Sums of squares for the chain with the chiral three-spin term XXZ in a field

Each site n ∈ ℤ has a spin ½, with Pauli matrices Xₙ, Yₙ, Zₙ, and

H = Σₙ [XₙXₙ₊₁Zₙ₊₂ − Zₙ].

Bound the ground-state energy per site, e, by writing H as a constant plus squares.

Bounds are rounded outwards (lower ones down, upper ones up). Gaps come from the printed numbers.

Term by term, e ≥ −2. Anticommuting terms do better, with a term shared among its translates where that helps: (0.5X₁X₂Z₃ + 0.5X₂X₃Z₄ − Z₂)² = 1.5, so e ≥ −√1.5 ≥ −1.225.

A square A†A has a nonnegative mean, and a Pauli string's lies in [−1, 1]. Write ≃ for equality once summed over translates.
A = 5 − 2Z₂ − 2Z₃ + X₁X₂Z₃ + 2X₂X₃Z₄ + X₃X₄Z₅ has A†A = 39 − 20Z₂ − 20Z₃ − 4X₁X₂ + 8Z₂Z₃ + 10X₁X₂Z₃ + 20X₂X₃Z₄ + 10X₃X₄Z₅ − 4Z₂X₃X₄Z₅ ≃ 39 − 40Z₁ − 4X₁X₂ + 8Z₁Z₂ + 40X₁X₂Z₃ − 4Z₁X₂X₃Z₄.
B = 5Z₂ − 4Z₃ + 2iX₁Y₂ + 2X₃X₄Z₅ has B†B = 49 + 20X₁X₂ − 40Z₂Z₃ + 20Z₂X₃X₄Z₅ ≃ 49 + 20X₁X₂ − 40Z₁Z₂ + 20Z₁X₂X₃Z₄.
The summand of H is then ≃ 0.025 A†A + 0.005 B†B − 1.22, so e ≥ −1.22.

Matrix-product states of bond dimension χ give e ≤ −1.190 (χ = 2), −1.20104 (χ = 4) and −1.20111 (χ = 8 to 32). From its unrounded means, the best has ⟨A†A⟩ = 0.55 and ⟨B†B⟩ = 1.01. With their weights these contribute 0.0138 + 0.0051 = 0.0189, which up to rounding is its excess over −1.22. The best product state found has −1.08866, which puts the correlation energy at about 0.11245. Gaps to −1.20111 below are fractions of that.

A semidefinite program finds the best squares built from all strings, of limited length, in a window of sites, with leftover terms of H bounded by their size:

most factors | most sites spanned | window | strings | e ≥ | gap | time
1 | 1 | 4 | 13 | −2 | 710% | 0.01 s
1 | 1 | 12 | 37 | −2 | 710% | 0.01 s
2 | 2 | 4 | 40 | −1.225 | 21% | 0.02 s
2 | 2 | 10 | 112 | −1.2110 | 8.8% | 0.09 s
2 | 3 | 6 | 100 | −1.2061 | 4.4% | 0.07 s
3 | 3 | 4 | 112 | −1.225 | 21% | 0.05 s
3 | 3 | 6 | 208 | −1.20154 | 0.38% | 0.5 s
2 | 3 | 10 | 184 | −1.2048 | 3.3% | 0.4 s
3 | 3 | 8 | 304 | −1.20125 | 0.12% | 3 s
3 | 4 | 6 | 397 | −1.20130 | 0.17% | 3 s

So −1.20125 ≤ e ≤ −1.20111. The lower bound comes from the row (3, 3, 8), by a separate certificate that is not printed.

uncertified mean | best row's optimum | trial state
XₙXₙ₊₁Zₙ₊₂ | −0.339 | −0.338
Zₙ | 0.863 | 0.863
XₙXₙ₊₁ | −0.336 | −0.336
ZₙZₙ₊₁ | 0.863 | 0.863
ZₙXₙ₊₁Xₙ₊₂Zₙ₊₃ | −0.337 | −0.336